Contact forces on a line: energy bounds for AAABC with masses 1 : 4 : 1

Particles on a continuous line, at zero total momentum, have H = Σpᵢ²/2mᵢ − Σgᵢⱼ δ(xᵢ − xⱼ), with ħ = 1, masses m_A = 1, m_B = 4 and m_C = 1, and couplings g_AA = 0, g_AB = 1, g_AC = 2 and g_BC = 2. Like particles are bosons. Bound the bottom E of the spectrum of AAABC, and test its stability.

Bounds given as decimals are rounded outwards (lower ones down, upper ones up), and decimal values of ε down. Percentages come from the printed numbers.

Pairs. If the kinetic energy is shared out as Σaᵢⱼpᵢⱼ², with pᵢⱼ conjugate to xᵢ − xⱼ, each attractive pair contributes at least −g²/4a. With μ the reduced mass, the naive a = 1/(8μ) drops the pairs' overall motion, and Hall and Post's a = (mᵢ + mⱼ)/(2μΣm) does not. Their optimized version also mixes spectators' momenta into each pᵢⱼ (particles are numbered alphabetically). Percentages are gaps to the best upper bound, relative to its size.
The attractive pairs AB, AC and BC get a = (5/32, 1/4, 5/32) and E ≥ 3 × (−8/5) + 3 × (−4) − 32/5 = −116/5 (163%), or a = (25/64, 1/4, 25/64) and E ≥ 3 × (−16/25) + 3 × (−4) − 64/25 = −412/25 (87%). With p₁₄ = (p₁ − p₄)/2 − (1/3)(p₂ + p₃) − (2/7)p₅, p₁₅ = (p₁ − p₅)/2 − (11/48)(p₂ + p₃) − (3/16)p₄ and p₄₅ = (p₄ − p₅)/2 + (1/8)(p₁ + p₂ + p₃), the shares can be a = (0.27394, 0.58089, 0.41707), rounded down, and E ≥ −10.300 (17%).

Orderings. Cut space into the orderings of the particles, and split each contact's g into shares y and y′ for the two orderings that meet there. In one ordering, give the particles numbers u that step up by y from left to right. Completing the squares |∂ᵢΨ + 2mᵢuᵢΨ|², with Σmu shifted to 0, absorbs those shares and leaves the energy ε = −2[Σmu² − (Σmu)²/Σm], so E ≥ min ε. One choice is y = g/2. Another is Barta's, 2mᵢuᵢ = −∂ᵢ ln ψ for ψ = exp(−Σκᵢⱼ|xᵢ − xⱼ|) with κ = μg, and then ε is ψ's local energy. Mirror images are counted together.
Here κ = 0 (AA), 4/5 (AB), 1 (AC) and 8/5 (BC).
ordering | ε for y = g/2 | 2mu from ψ | its ε
AAABC | −55/16 | −9/5, −9/5, −9/5, 4/5, 23/5 | −388/25
AAACB | −55/4 | −9/5, −9/5, −9/5, 7/5, 4 | −196/25
AABAC | −23/4 | −9/5, −9/5, −4/5, −1/5, 23/5 | −348/25
AABCA | −10 | −9/5, −9/5, −4/5, 13/5, 9/5 | −208/25
AACAB | −71/4 | −9/5, −9/5, −3/5, 1/5, 4 | −136/25
AACBA | −215/16 | −9/5, −9/5, −3/5, 12/5, 9/5 | −144/25
ABAAC | −5 | −9/5, −12/5, −1/5, −1/5, 23/5 | −324/25
ABACA | −14 | −9/5, −12/5, −1/5, 13/5, 9/5 | −184/25
ACAAB | −47/4 | −9/5, −13/5, 1/5, 1/5, 4 | −176/25
BAAAC | −15/4 | −4, −1/5, −1/5, −1/5, 23/5 | −316/25
Halving is limited by AACAB, where u = (0, 0, 1, 2, 5/2) and E ≥ −2[30 − 13²/8] = −71/4 (102%). Barta's choice is limited by AAABC, and gives E ≥ −388/25 (76%).

Best shares. Maximizing min ε, with y + y′ ≥ g at each contact, is a convex problem, whose solution is rounded here. The last column compares its multipliers with the orderings' probabilities in the best one-term trial state, each rounded so that they add up to 1.
ordering | y | ε | probability
AAABC | 0, 0, 0.87, 1.54 | −8.999 | 0.101 / 0.079
AAACB | 0, 0, 1.16, 0.46 | −9.094 | 0.064 / 0.069
AABAC | 0, 0.68, 0.13, 1.77 | −8.992 | 0.120 / 0.096
AABCA | 0, 0.8, 1.18, 0.23 | −9.076 | 0.171 / 0.177
AACAB | 0, 0.61, 0.84, 0.31 | −9.028 | 0.065 / 0.079
AACBA | 0, 0.69, 0.82, 0.69 | −8.937 | 0.149 / 0.170
ABAAC | 0.53, 0.32, 0, 1.84 | −9.015 | 0.095 / 0.079
ABACA | 0.61, 0.2, 1.31, 0.16 | −9.044 | 0.135 / 0.146
ACAAB | 0.1, 1.39, 0, 0.39 | −9.086 | 0.059 / 0.068
BAAAC | 0.47, 0, 0, 1.9 | −8.988 | 0.041 / 0.037
So E ≥ −9.094, and with six decimals in y, E ≥ −9.022 (2.5%, 0.09 s).

Upper bounds. The state exp(−Σ c × gap between neighbours) is continuous if each rate c depends only on the two groups that the gap separates, and an ordering then has weight Π1/c, as does its mirror image.
Barta's ψ has c = 9/5 (A|AABC), 4 (B|AAAC), 23/5 (C|AAAB), 18/5 (AA|ABC), 21/5 (AB|AAC), 22/5 (AC|AAB) and 27/5 (BC|AAA), and the weighted mean of its ε gives E ≤ −8.538. Rates (2.1, 4.5, 3.9, 3.8, 4.6, 4.4, 5.3) give −8.752, and a sum of six such terms gives −8.805 (10 s).

Result. The same method bounds the fragments, whose energies are the break-up thresholds. For the whole cluster, −9.022 ≤ E ≤ −8.805. The thresholds obey E(AABC) ≥ −6.426, E(ABC) + E(AA) ≥ −3.938, E(AAAC) ≥ −3.375 and E(AAC) + E(AB) ≥ −2.544, and the rest are no lower than the last, so AAABC is stable by at least 2.3.